Grand potential of free fermions on the NiAs net with two types of bond at T = 1

The infinite NiAs net has sites A, B, C and D in each cell (r₁,r₂,r₃). With a bare letter meaning cell 0, the bonds of type 1 are the translates of A–B, A–B(1,0,0), A–B(0,1,0), B–C, B–C(1,0,0) and B–C(0,1,0); those of type 2 are the translates of A–D(0,0,−1), A–D(1,0,−1), A–D(0,1,−1), C–D, C–D(−1,0,0) and C–D(0,−1,0). Spinless fermions hop with the one-particle matrix h, whose elements are −2 on type 1 and −1 on type 2, at zero chemical potential. With Boltzmann's constant 1, bound W = −T ln 2 − Ω, where Ω is the grand potential per site.

Bounds are rounded outwards (lower ones down, upper ones up), and the gaps between them come from the printed numbers.

Over h's eigenvalues ε, Ω = ⟨ε⟩/2 − T⟨ln 2cosh(ε/2T)⟩. So W is the mean of g(x) = ln cosh((1/2)√x) over the spectrum of x = h². As a sum of T ln(1 + x/ν²) over Matsubara frequencies ν, g has derivatives of alternating sign. The absolute entries of h map the site weights (3, 4, 3, 2) to (30, 36, 30, 18), at most 10 times as much, so x ≤ 100.

Summing the squares in a row of hᵏ gives the diagonal of h²ᵏ.
At A and C, h²: 3×2² + 3×1² = 15; h⁴: 15² + 3×8² + 6×5² + 3×4² + 3×2² + 3×1² = 630; h⁶: 3×90² + 3×36² + 3×30² + 3×20² + 6×18² + 3×12² + 3×10² + 3×8² + 6×6² + 9×4² + 6×2² = 35340; h⁸: 630² + 3×480² + 6×336² + 3×280² + 9×120² + 6×84² + 3×70² + 2×60² + 6×42² + 6×40² + 12×32² + 6×30² + 6×10² + 12×8² + 12×4² = 2233944.
At B, h²: 6×2² = 24; h⁴: 24² + 6×8² + 2×6² + 12×2² = 1080; h⁶: 6×90² + 6×36² + 12×18² + 6×10² + 6×4² + 12×2² = 61008; h⁸: 1080² + 6×576² + 2×300² + 12×160² + 6×144² + 6×72² + 2×60² + 12×40² + 12×32² + 12×20² + 12×8² + 12×4² = 3844224.
At D, h²: 6×1² = 6; h⁴: 3×6² + 18×2² = 180; h⁶: 6×30² + 6×20² + 6×12² + 6×8² + 12×6² + 12×4² = 9672; h⁸: 2×300² + 180² + 12×160² + 6×96² + 2×60² + 12×40² + 12×32² + 6×24² + 12×20² + 6×12² + 12×8² + 12×4² = 623664.

For k = 0, 1, …, the moments mₖ = ⟨xᵏ⟩ begin 1, 15, 630, 35340, 2233944, 150757200, 10618224480, 771359112000. The means of (100 − x)xᵏ begin 85, 870, 27660, 1300056, 72637200, 4457495520.

A Gauss, Radau or Lobatto rule replaces the spectrum by a few weighted nodes with the same moments up to order K, fixing none, one or both ends of x's range as nodes. The others are the roots of a polynomial that is orthogonal under the weight which vanishes at those ends. The rule integrates a Hermite interpolant of g, whose remainder has one sign, so rules with a node at 0 give lower bounds and the others upper bounds.
K = 1: Lobatto gives (17/20) g(0) + (3/20) g(100), so W ≥ 0.646.
   Gauss gives g(15), so W ≤ 1.264.
K = 2: Radau gives (9/14) g(0) + (5/14) g(42), so W ≥ 0.910.
   Radau gives 0.9469 g(174/17) + (81/1526) g(100) ≈ 0.896 + 0.229, so W ≤ 1.125.
K = 3: Lobatto gives 0.5764 g(0) + 0.4012 g(922/29) + (111/4945) g(100) ≈ 0 + 0.854 + 0.097, so W ≥ 0.951.
   Gauss, from the roots of 27x² − 1726x + 8880, gives 0.8222 g(5.643) + 0.17776 g(58.283) ≈ 0.4798 + 0.5554, so W ≤ 1.036.
K = 4: Radau, from the roots of 185x² − 15618x + 220096, gives 0.4651 g(0) + 0.42312 g(17.88) + 0.11173 g(66.54) ≈ 0 + 0.607 + 0.378, so W ≥ 0.985.
   Radau, from the roots of 13285x² − 720338x + 3049776, gives 0.7801 g(4.629) + 0.21025 g(49.593) + 0.009618 g(100) ≈ 0.3843 + 0.5948 + 0.0414, so W ≤ 1.021.
K = 5: Lobatto, from the roots of 635370x² − 47282665x + 553818314, gives 0.4246 g(0) + 0.4332 g(14.56) + 0.1377 g(59.85) + 0.004466 g(100) ≈ 0 + 0.536 + 0.437 + 0.019, so W ≥ 0.992.
   Gauss, from the roots of 255940x³ − 27524805x² + 682803378x − 1946343120, gives 0.69752 g(3.268) + 0.22834 g(32.36) + 0.074141 g(71.92) ≈ 0.253 + 0.492 + 0.263, so W ≤ 1.008.

Gaps are relative to the last row's midpoint, W ≈ 1.00, and some odd K are skipped.
K | W ≥ | W ≤ | gap/W
6 | 0.9979 | 1.0050 | 0.71%
7 | 0.9992 | 1.0025 | 0.33%
8 | 1.0002 | 1.0019 | 0.17%
10 | 1.00081 | 1.00116 | 0.035%
12 | 1.000932 | 1.001011 | 0.0079%
14 | 1.000959 | 1.000979 | 0.0020%
These rules and 14 exact moments took 0.6 s. The high-temperature series begins 15/8 − 105/32 + 589/48 − 527459/8960 ≈ −48.00, with growing terms. At K = 8, knowing only x ≤ 200 gives W ≤ 1.0022, and having no ceiling W ≤ 1.0025, which multiply the gap by 1.2 and 1.4.

Now reverse the hopping's sign on the C–D(−1,0,0) bonds.
At A, h²: 3×2² + 3×1² = 15; h⁴: 15² + 3×8² + 6×5² + 3×4² + 2² + 3×1² = 622; h⁶: 3×90² + 3×36² + 2×28² + 26² + 6×18² + 12² + 2×10² + 4×8² + 4×6² + 13×4² + 7×2² = 33356.
At B, h²: 6×2² = 24; h⁴: 24² + 6×8² + 6² + 13×2² = 1048; h⁶: 3×90² + 2×86² + 82² + 3×36² + 2×32² + 28² + 8×18² + 4×14² + 4×6² + 2×4² + 14×2² = 56144.
At C, h²: 3×2² + 3×1² = 15; h⁴: 15² + 3×8² + 2×5² + 3×4² + 4×3² + 2² + 3×1² = 558; h⁶: 2×86² + 82² + 2×32² + 28² + 5×20² + 2×18² + 4×14² + 10² + 4×8² + 4×6² + 11×4² + 9×2² = 28492.
At D, h²: 6×1² = 6; h⁴: 2×6² + 15×2² = 132; h⁶: 2×28² + 26² + 5×20² + 12² + 3×10² + 8×8² + 4×6² + 22×4² + 2×2² = 5704.
The moments become 1, 15, 590, 30924, 1820536, 114049680, …, first differing at m₂. With the same K for both models, it takes K = 5 to prove that this lowers Ω, by W ≥ 1.012 against the old bound, W ≤ 1.008.